Young-diagram inequalities for the SU(4) chain of linked pentagons

For each n ∈ ℤ, the sites aₙ, bₙ, cₙ, dₙ and fₙ have four states (colours), P swaps two sites, and

H = Σₙ [2 [P(aₙ, bₙ) + P(bₙ, dₙ) + P(dₙ, fₙ) + P(aₙ, cₙ) + P(cₙ, fₙ)] + P(fₙ, aₙ₊₁)].

Bound the ground-state energy per cell, e, in exact rationals.

Bounds and percentage ranges are rounded outwards (lower ends down, upper ends up), but values after ≈ are rounded to the nearest. The gap and percentages come from the printed bounds.

Averaged over n, let x = ⟨P(aₙ, bₙ) + P(dₙ, fₙ)⟩/2, y = ⟨P(bₙ, dₙ)⟩, z = ⟨P(aₙ, cₙ) + P(cₙ, fₙ)⟩/2 and u = ⟨P(fₙ, aₙ₊₁)⟩, so that e = 4x + 2y + 4z + u. A block here is two groups of sites, with one coupling inside each and one between them. The sum P(A) of all swaps in a group equals Σ(column − row) over the boxes of its Young diagram, which has at most four rows and is written by row lengths. The swaps across are P(A; B) = P(A ∪ B) − P(A) − P(B), and α⊗β → γ gives the diagrams of A, B and A ∪ B. A block's lowest level, averaged over its images under the lattice's symmetries, is a linear inequality on the means, and a linear program combines these.

Single bonds give x ≥ −1, y ≥ −1, z ≥ −1 and u ≥ −1, so e ≥ −4 − 2 − 4 − 1 = −11. Such blocks of three, four, five or six gain nothing in x, y, z and u alone.

Bring in the uncoupled p = ⟨P(aₙ, dₙ) + P(bₙ, fₙ)⟩/2, which must cancel in the end:
- 2P(a₁, d₁; b₁) − P(a₁, d₁) is least for [11]⊗[1] → [111], at 2(−3 + 1) − (−1) = −3, tied with [2]⊗[1] → [21], so 2x + 2y − p ≥ −3.
- P(b₁, c₁, d₁; a₁, f₁) is least for [21]⊗[11] → [2111], at −5 − 0 + 1 = −4, so x + z + p ≥ −2.
Then e = x + (2x + 2y − p) + (x + z + p) + 3z + u ≥ −1 − 3 − 2 − 3 − 1 = −10. An optimal point is x = −1, y = −1/2, z = −1, u = −1, p = 0.

Bring in the uncoupled q = ⟨P(aₙ, fₙ)⟩, which must cancel in the end:
- P(a₁, c₁, d₁, a₂; f₁) is least for [211]⊗[1] → [2111], at −5 + 2 = −3, so x + z + u + q ≥ −3.
- 2P(b₁, c₁, d₁; a₁, f₁) − P(a₁, f₁) is least for [111]⊗[2] → [2111], at 2(−5 + 3 − 1) − 1 = −7, tied with [21]⊗[11] → [2111] and [21]⊗[2] → [221], so 4x + 4z + 4p − q ≥ −7.
- 2P(a₁, f₁; c₁) − P(a₁, f₁) is least for [11]⊗[1] → [111], at 2(−3 + 1) − (−1) = −3, tied with [2]⊗[1] → [21], so 4z − q ≥ −3.
Then e = (1/5)x + (2x + 2y − p) + (4/5)(x + z + u + q) + (1/4)(4x + 4z + 4p − q) + (11/20)(4z − q) + (1/5)u ≥ −1/5 − 3 − 12/5 − 7/4 − 33/20 − 1/5 = −46/5 = −9.2. An optimal point is x = −1, y = −1/2, z = −4/5, u = −1, p = 0, q = −1/5.

All two-group blocks of up to six among seven consecutive sites (ordered a₁, b₁, c₁, d₁, f₁, a₂, …), with 18 unknowns, give e ≥ −343/40 = −8.575 from 9 inequalities, a separate certificate that is not printed. The uncoupled p and q were picked with hindsight, by trying subsets of the means in this program's certificate.

From above, take products of antisymmetrized blocks. A swap is −1 inside one, and between blocks its mean is the chance of equal colours. Periods of 1 and 2 cells were searched.
- Single sites, repeated every cell: give colour 1 to a₁, d₁, colour 2 to b₁, c₁ and colour 3 to f₁. Then x = 0, y = 0, z = 0 and u = 0, so e ≤ 0.
- Pairs, repeated every cell: antisymmetrize a₁c₁ in colours {1, 2} and b₁d₁ in colours {1, 3}; give colour 4 to f₁. Then x = (1/4 + 0)/2 = 1/8, y = −1, z = (−1 + 0)/2 = −1/2 and u = 0, so e ≤ −7/2 = −3.5.
- Up to four sites, repeated every two cells: antisymmetrize a₁b₁c₁ in colours {1, 2, 3}, d₁f₁a₂ in colours {1, 2, 4} and b₂c₂d₂f₂ in a singlet. Then x = (−3×1 + 1/4)/4 = −11/16, y = (2/9 − 1)/2 = −7/18, z = (−2×1 + 1/4 + 2/9)/4 = −55/144 and u = (−1 + 1/4)/2 = −3/8, so e ≤ −391/72 ≈ −5.4306.

Numerically, weighted clusters of 8 sites certify e ≥ −7.741 (0.6 s for the best cluster tried), and a matrix-product state of bond dimension 32 certifies e ≤ −7.302 (9 s). The gap between the rational bounds −343/40 (from all two-group blocks) and −391/72 is 3.14, about 31% of the best upper bound's depth below the infinite-temperature energy of 2.75. By the numerical bounds, the rational lower bound's own error is 26 to 41% of that gap.

The matrix-product state has x = −0.8709, y = −0.5513, z = −0.6175, u = −0.2464, p = −0.0569 and q = 0.4548 (uncertified). Its excess over −46/5 is the sum of each inequality's slack times its multiplier:

inequality | slack | multiplier | product
x ≥ −1 | 0.1291 | 1/5 | 0.0258
2x + 2y − p ≥ −3 | 0.2125 | 1 | 0.2125
x + z + u + q ≥ −3 | 1.7200 | 4/5 | 1.3760
4x + 4z + 4p − q ≥ −7 | 0.3640 | 1/4 | 0.0910
4z − q ≥ −3 | 0.0752 | 11/20 | 0.0414
u ≥ −1 | 0.7536 | 1/5 | 0.1507

These products, from the rounded means, add up to 1.8974.